Enclosing the natural occupation numbers of alanine

Alanine, C₃H₇NO₂, has the SMILES CC(N)C(=O)O, whose order numbers its heavy atoms. The conformer taken has these (x, y, z) in Å: C1 (0.14, −1.16, 1.06), C2 (−0.40, 0.05, 0.29), N3 (0.04, 1.30, 0.91), C4 (−0.10, −0.11, −1.21), O5 (−0.05, −1.16, −1.81), O6 (0.07, 1.09, −1.83), H on C1 (−0.18, −1.09, 2.11), H on C1 (1.24, −1.17, 1.04), H on C1 (−0.22, −2.09, 0.63), H on C2 (−1.50, 0.03, 0.35), H on N3 (−0.30, 2.09, 0.37), H on N3 (1.06, 1.35, 0.87), H on O6 (0.21, 0.88, −2.77). Ĥ is the Coulomb Hamiltonian of 8 electrons (40 more are frozen) in 8 orbitals: 21a² 22a² 23a² 24a² of Hartree–Fock (RHF) in cc-pVDZ, and the span of their 4 most occupied MP2 natural virtuals. Its rounded integrals define a finite-basis problem, not the continuum one. Energies are in mEh, with totals counted from E(RHF) = −321.897 Eh. The Fock levels are 21a −507 (34% on H), 22a −479 (49% on O5), 23a −477 (53% on O5), 24a −397 (59% on N3), 25a 386 (55% on C4), 26a 618 (41% on C2), 27a 826 and 28a 1003. Percentages are uncertified weights of orbitals on atoms (all H together) and, below, of vectors in excitations i → a of the RHF determinant (only the largest are listed).

ψ is the lowest of 1764 ¹A states (in C₁), and n₁ ≥ … ≥ n₈ are the eigenvalues of its spin-summed one-electron density matrix. Given sharp floors L under its energy and β under the next level, bound them from the energies E and occupations of trial states φ: configuration interaction truncated by excitation rank. Bounds are rounded outwards. Widths are taken from the printed bounds; other table entries, intermediate steps and diagnostics use unrounded values.

As an exception, sums of occupations come from their rounded bounds. The margin (±) from Weyl's inequality is rounded up.

The second ¹A level (50% 24a → 25a), rounded down, is β = 375. A verified Cholesky factorization of Ĥ − β plus a rank-one term proves that only ψ lies below it (this step needs the whole matrix, and is not timed below). A converged Temple bound gives L ≈ −49.135. By Eckart, the angle between φ and ψ has sin²θ ≤ (E − L)/(β − L). Half of any orbital's occupation is a probability, sin²α, and no measurement separates two states by more than their angle, so α moves by at most θ. By min–max this holds for each n_k.

CISD lies 0.93783 above L, so θ ≤ arcsin √(0.93783/424.135) ≈ 0.04705. Its n₅ = 0.0271 has α = 0.1167, so ψ's lies between 2 sin²(0.1167 − θ) and 2 sin²(0.1167 + θ), in [0.009, 0.054]. Its n₄ = 1.9731 has α = 1.4546, so ψ's lies between 2 sin²(1.4546 − θ) and 2 sin²(1.4546 + θ), in [1.947, 1.991]. Weyl's inequality with the trace distance gives only n₅ = 0.0271 ± 0.0941, which does not even prove it positive. The last column divides by the uncertified true n₅ = 0.0286.
φ | dimension | ms to find φ | E − L | θ ≤ | true θ (uncertified) | n₄ of φ | of ψ | n₅ of φ | of ψ | width/n₅
RHF | 1 | <0.1 | 49.1 | 0.348 | 0.17 | 2 | [1.768, 2] | 0 | [0, 0.232] | 8.1
CISD | 153 | 2 | 0.938 | 0.0471 | 0.017 | 1.9731 | [1.947, 1.991] | 0.0271 | [0.009, 0.054] | 1.6
CISDT | 569 | 19 | 0.900 | 0.0461 | 0.017 | 1.9730 | [1.947, 1.991] | 0.0272 | [0.010, 0.053] | 1.5
CISDTQ | 1195 | 220 | 0.00539 | 0.00357 | 0.0010 | 1.9716 | [1.9699, 1.9734] | 0.0286 | [0.0269, 0.0304] | 0.12
CISDTQ5 | 1611 | 510 | 0.00489 | 0.00340 | 0.00099 | 1.9716 | [1.9700, 1.9733] | 0.0286 | [0.0270, 0.0303] | 0.12

With CISDTQ5's θ ≤ 0.00340:
occupation | φ's natural orbital | in φ | α | in ψ
n₁ | 91% 21a | 1.9964 | 1.5283 | [1.9957, 1.9970]
n₂ | 65% 24a | 1.9913 | 1.5046 | [1.9903, 1.9922]
n₃ | 60% 22a | 1.9850 | 1.4840 | [1.9837, 1.9862]
n₄ | 94% 23a | 1.9716 | 1.4514 | [1.9700, 1.9733]
n₅ | 96% 25a | 0.0286 | 0.1199 | [0.0270, 0.0303]
n₆ | 95% 27a | 0.0149 | 0.0864 | [0.0137, 0.0161]
n₇ | 94% 28a | 0.0085 | 0.0652 | [0.0076, 0.0094]
n₈ | 95% 26a | 0.0038 | 0.0433 | [0.0031, 0.0044]

The weak occupations, from n₅ on, add up to [0.0514, 0.0602], while 8 less the others gives [0.0513, 0.0603]. Between 0.02 and 1.98, a common rule for choosing active orbitals, lie n₄ to n₅, and provably no others. Lowering L by 0.1 would widen n₅ to [0.021, 0.037], by 1 to [0.010, 0.057] and by 10 to [0, 0.145].

Varying C4–O6 (moving its two sides rigidly), with new orbitals, CISDTQ5 gives:
C4–O6 | E − L | β − L | θ ≤ | n₄ of φ | of ψ | n₅ of φ | of ψ
1.20 Å | 0.00525 | 466 | 0.00336 | 1.9701 (23a) | [1.9684, 1.9718] | 0.0302 (25a) | [0.0285, 0.0319]
1.36 Å | 0.00489 | 424 | 0.00340 | 1.9716 (23a) | [1.9700, 1.9733] | 0.0286 (25a) | [0.0270, 0.0303]
1.60 Å | 0.00269 | 398 | 0.00261 | 1.9768 (22a) | [1.9756, 1.9779] | 0.0217 (25a) | [0.0205, 0.0228]
1.80 Å | 0.00523 | 377 | 0.00373 | 1.9638 (23a) | [1.9618, 1.9659] | 0.0366 (26a) | [0.0345, 0.0386]

So n₅ is lower at 1.60 Å than at any other value shown.